Anticommuting sets for a multi-spin Ising model in a transverse field on a hexagon

Each site has a spin ½ with Pauli matrices X, Y, Z, and a string is a product of these. Enclose the lowest eigenvalue E₀ of
  (a) H = −2Z₁Z₂Z₆ − 2Z₁Z₂Z₃ − 2Z₁Z₅Z₆ − 2Z₃Z₄Z₅ − 2Z₂Z₃Z₄ − 2Z₄Z₅Z₆ − X₁ − X₂ − X₃ − X₄ − X₅ − X₆
  (b) H = Z₁Z₂Z₆ + Z₁Z₂Z₃ + Z₁Z₅Z₆ + Z₃Z₄Z₅ + Z₂Z₃Z₄ + Z₄Z₅Z₆ − 4X₁ − 4X₂ − 4X₃ − 4X₄ − 4X₅ − 4X₆
  (c) H = −Z₁Z₂Z₆ − Z₁Z₂Z₃ − Z₁Z₅Z₆ − Z₃Z₄Z₅ − Z₂Z₃Z₄ − Z₄Z₅Z₆ − X₁ − X₂ − X₃ − X₄ − X₅ − X₆
  (d) H = −4Z₁Z₂Z₆ − Z₁Z₂Z₃ − Z₁Z₅Z₆ − Z₃Z₄Z₅ − Z₂Z₃Z₄ − 4Z₄Z₅Z₆ − X₁ − 5X₂ − 5X₃ − 5X₄ − X₅ − 5X₆

Bounds are rounded outwards (lower ones down, upper ones up). Percentages come from the rounded numbers as printed.

(a) Giving each term its own lowest eigenvalue, E₀ ≥ −18. These terms anticommute:
  Z₁Z₂Z₆ with X₁, X₂, X₆
  Z₁Z₂Z₃ with X₁, X₂, X₃
  Z₁Z₅Z₆ with X₁, X₅, X₆
  Z₃Z₄Z₅ with X₃, X₄, X₅
  Z₂Z₃Z₄ with X₂, X₃, X₄
  Z₄Z₅Z₆ with X₄, X₅, X₆
A sum Σ aP of mutually anticommuting strings squares to Σ a², so it is at least −√(Σ a²). Splitting the terms into such groups,
  −X₁ − 2Z₁Z₂Z₃ ≥ −√(1 + 4) = −√5
  −X₂ − 2Z₂Z₃Z₄ ≥ −√(1 + 4) = −√5
  −X₃ − 2Z₃Z₄Z₅ ≥ −√(1 + 4) = −√5
  −X₄ − 2Z₄Z₅Z₆ ≥ −√(1 + 4) = −√5
  −X₅ − 2Z₁Z₅Z₆ ≥ −√(1 + 4) = −√5
  −X₆ − 2Z₁Z₂Z₆ ≥ −√(1 + 4) = −√5
and E₀ ≥ −6√5 ≥ −13.4165.

For an upper bound, take these blocks side by side (unnormalized, with Z = 1 on ↑):
  |↑↑⟩ + 7|↑↓⟩ + |↓↓⟩ on sites 1 and 2, with ⟨X₁⟩ = ⟨X₂⟩ = 14/51, ⟨Z₁⟩ = 49/51, ⟨Z₂⟩ = −49/51, ⟨Z₁Z₂⟩ = −47/51
  |↑↑⟩ + 7|↓↑⟩ + |↓↓⟩ on sites 3 and 4, with ⟨X₃⟩ = ⟨X₄⟩ = 14/51, ⟨Z₃⟩ = −49/51, ⟨Z₄⟩ = 49/51, ⟨Z₃Z₄⟩ = −47/51
  |↑↓⟩ + |↓↑⟩ + 7|↓↓⟩ on sites 5 and 6, with ⟨X₅⟩ = ⟨X₆⟩ = 14/51, ⟨Z₅⟩ = ⟨Z₆⟩ = −49/51, ⟨Z₅Z₆⟩ = 47/51
A term's mean is the product of its parts' means in the blocks. This gives ⟨H⟩ = −2·(−47/51)·(−49/51) − 2·(−47/51)·(−49/51) − 2·(49/51)·(47/51) − 2·(−47/51)·(−49/51) − 2·(−49/51)·(−47/51) − 2·(49/51)·(47/51) − 14/51 − 14/51 − 14/51 − 14/51 − 14/51 − 14/51 ≤ −12.2722.

Hence −13.4165 ≤ E₀ ≤ −12.2722, a gap of 9.3% of the trial energy's depth below the spectrum's mean (at 0). Numerically (uncertified) E₀ ≈ −12.5574, so the lower bound has 75% of the slack.

(b) Term by term, E₀ ≥ −30. Grouping the terms,
  −4X₁ + Z₁Z₂Z₃ ≥ −√(16 + 1) = −√17
  −4X₂ + Z₂Z₃Z₄ ≥ −√(16 + 1) = −√17
  −4X₃ + Z₃Z₄Z₅ ≥ −√(16 + 1) = −√17
  −4X₄ + Z₄Z₅Z₆ ≥ −√(16 + 1) = −√17
  −4X₅ + Z₁Z₅Z₆ ≥ −√(16 + 1) = −√17
  −4X₆ + Z₁Z₂Z₆ ≥ −√(16 + 1) = −√17
and E₀ ≥ −6√17 ≥ −24.7387.

For an upper bound, take the state with X₁ = X₂ = X₃ = X₄ = X₅ = X₆ = 1. Only products of the fixed strings have nonzero means, so ⟨Z₁Z₂Z₆⟩ = ⟨Z₁Z₂Z₃⟩ = ⟨Z₁Z₅Z₆⟩ = ⟨Z₃Z₄Z₅⟩ = ⟨Z₂Z₃Z₄⟩ = ⟨Z₄Z₅Z₆⟩ = 0. This gives ⟨H⟩ = −4 − 4 − 4 − 4 − 4 − 4 = −24.

Hence −24.7387 ≤ E₀ ≤ −24, a gap of 3.1% of the trial energy's depth below the spectrum's mean (at 0). Numerically E₀ ≈ −24.2567, so the lower bound has 65% of the slack.

(c) Term by term, E₀ ≥ −12. Grouping the terms,
  −X₁ − Z₁Z₂Z₃ ≥ −√(1 + 1) = −√2
  −X₂ − Z₂Z₃Z₄ ≥ −√(1 + 1) = −√2
  −X₃ − Z₃Z₄Z₅ ≥ −√(1 + 1) = −√2
  −X₄ − Z₄Z₅Z₆ ≥ −√(1 + 1) = −√2
  −X₅ − Z₁Z₅Z₆ ≥ −√(1 + 1) = −√2
  −X₆ − Z₁Z₂Z₆ ≥ −√(1 + 1) = −√2
and E₀ ≥ −6√2 ≥ −8.4853.

For an upper bound, take these blocks side by side:
  5|↑⟩ + |↓⟩ on site 1, with ⟨X₁⟩ = 5/13, ⟨Z₁⟩ = 12/13
  |↑⟩ + 5|↓⟩ on site 2, with ⟨X₂⟩ = 5/13, ⟨Z₂⟩ = −12/13
  |↑⟩ + 5|↓⟩ on site 3, with ⟨X₃⟩ = 5/13, ⟨Z₃⟩ = −12/13
  5|↑⟩ + |↓⟩ on site 4, with ⟨X₄⟩ = 5/13, ⟨Z₄⟩ = 12/13
  |↑⟩ + 5|↓⟩ on site 5, with ⟨X₅⟩ = 5/13, ⟨Z₅⟩ = −12/13
  |↑⟩ + 5|↓⟩ on site 6, with ⟨X₆⟩ = 5/13, ⟨Z₆⟩ = −12/13
This gives ⟨H⟩ = −(12/13)·(−12/13)·(−12/13) − (12/13)·(−12/13)·(−12/13) − (12/13)·(−12/13)·(−12/13) − (−12/13)·(12/13)·(−12/13) − (−12/13)·(−12/13)·(12/13) − (12/13)·(−12/13)·(−12/13) − 5/13 − 5/13 − 5/13 − 5/13 − 5/13 − 5/13 ≤ −7.0268.

Hence −8.4853 ≤ E₀ ≤ −7.0268, a gap of 21% of the trial energy's depth below the spectrum's mean (at 0). Numerically E₀ ≈ −7.4833, so the lower bound has 69% of the slack.

(d) Term by term, E₀ ≥ −34. Grouping the terms,
  −X₁ − Z₁Z₂Z₃ ≥ −√(1 + 1) = −√2
  −5X₂ − Z₂Z₃Z₄ ≥ −√(25 + 1) = −√26
  −5X₃ − Z₃Z₄Z₅ ≥ −√(25 + 1) = −√26
  −5X₄ − 4Z₄Z₅Z₆ ≥ −√(25 + 16) = −√41
  −X₅ − Z₁Z₅Z₆ ≥ −√(1 + 1) = −√2
  −5X₆ − 4Z₁Z₂Z₆ ≥ −√(25 + 16) = −√41
and E₀ ≥ −2√2 − 2√26 − 2√41 ≥ −25.8328.

Putting a = ⟨P⟩ gives Σ⟨P⟩² ≤ 1 on any such set. These inequalities can be added with weights, even where the sets overlap. The weighted sets
  2 × {Z₁Z₂Z₃, X₃}
  2 × {Z₂Z₃Z₄, X₃}
  2 × {Z₃Z₄Z₅, X₃}
  6 × {Z₁Z₂Z₆, X₂}
  3 × {Z₁Z₂Z₆, X₆}
  1 × {Z₁Z₅Z₆, X₁}
  1 × {Z₁Z₅Z₆, X₅}
  6 × {Z₄Z₅Z₆, X₄}
  3 × {Z₄Z₅Z₆, X₆}
add up to 9⟨Z₁Z₂Z₆⟩² + 2⟨Z₁Z₂Z₃⟩² + 2⟨Z₁Z₅Z₆⟩² + 2⟨Z₃Z₄Z₅⟩² + 2⟨Z₂Z₃Z₄⟩² + 9⟨Z₄Z₅Z₆⟩² + ⟨X₁⟩² + 6⟨X₂⟩² + 6⟨X₃⟩² + 6⟨X₄⟩² + ⟨X₅⟩² + 6⟨X₆⟩² ≤ 26. By Cauchy–Schwarz, with each squared coupling divided by its coefficient in that sum,
  ⟨H⟩² ≤ 26·(16/9 + 1/2 + 1/2 + 1/2 + 1/2 + 16/9 + 1 + 25/6 + 25/6 + 25/6 + 1 + 25/6) = 5668/9,
so E₀ ≥ −25.0954.

For an upper bound, start from the state with X₁ = X₂ = X₃ = X₄ = X₅ = X₆ = 1. With c = cos θ and s = sin θ, U = exp(iθG/2) has U†PU = cP + i·sPG if P anticommutes with G. Apply U in turn for
  G = Z₁Z₂Y₆, c₁ = 12/13, s₁ = 5/13
  G = Z₄Y₅Z₆, c₂ = 12/13, s₂ = 5/13
Only products of the fixed strings have nonzero means in the starting state, so ⟨Z₁Z₂Z₆⟩ = s₁ = 5/13, ⟨Z₁Z₂Z₃⟩ = ⟨Z₁Z₅Z₆⟩ = ⟨Z₃Z₄Z₅⟩ = ⟨Z₂Z₃Z₄⟩ = 0, ⟨Z₄Z₅Z₆⟩ = s₂ = 5/13, ⟨X₁⟩ = ⟨X₂⟩ = c₁ = 12/13, ⟨X₃⟩ = 1, ⟨X₄⟩ = ⟨X₅⟩ = c₂ = 12/13, ⟨X₆⟩ = c₁c₂ = 144/169. This gives ⟨H⟩ = −4·(5/13) − 4·(5/13) − 12/13 − 5·(12/13) − 5 − 5·(12/13) − 12/13 − 5·(144/169) = −3957/169 ≤ −23.4142.

Hence −25.0954 ≤ E₀ ≤ −23.4142, a gap of 7.2% of the trial energy's depth below the spectrum's mean (at 0). Numerically E₀ ≈ −23.7320, so the lower bound has 81% of the slack. In the numerical ground state the sets have Σ⟨P⟩² ≈ 0.98, 0.97, 0.98, 0.98, 0.87, 0.86, 0.86, 0.98, 0.87. Equality in the bound would need, among other things, ⟨Z₂Z₃Z₄⟩ ≈ 0.52, ⟨Z₁Z₂Z₃⟩ ≈ 0.52 and ⟨Z₃Z₄Z₅⟩ ≈ 0.52, where that state has 0.10, 0.14 and 0.14.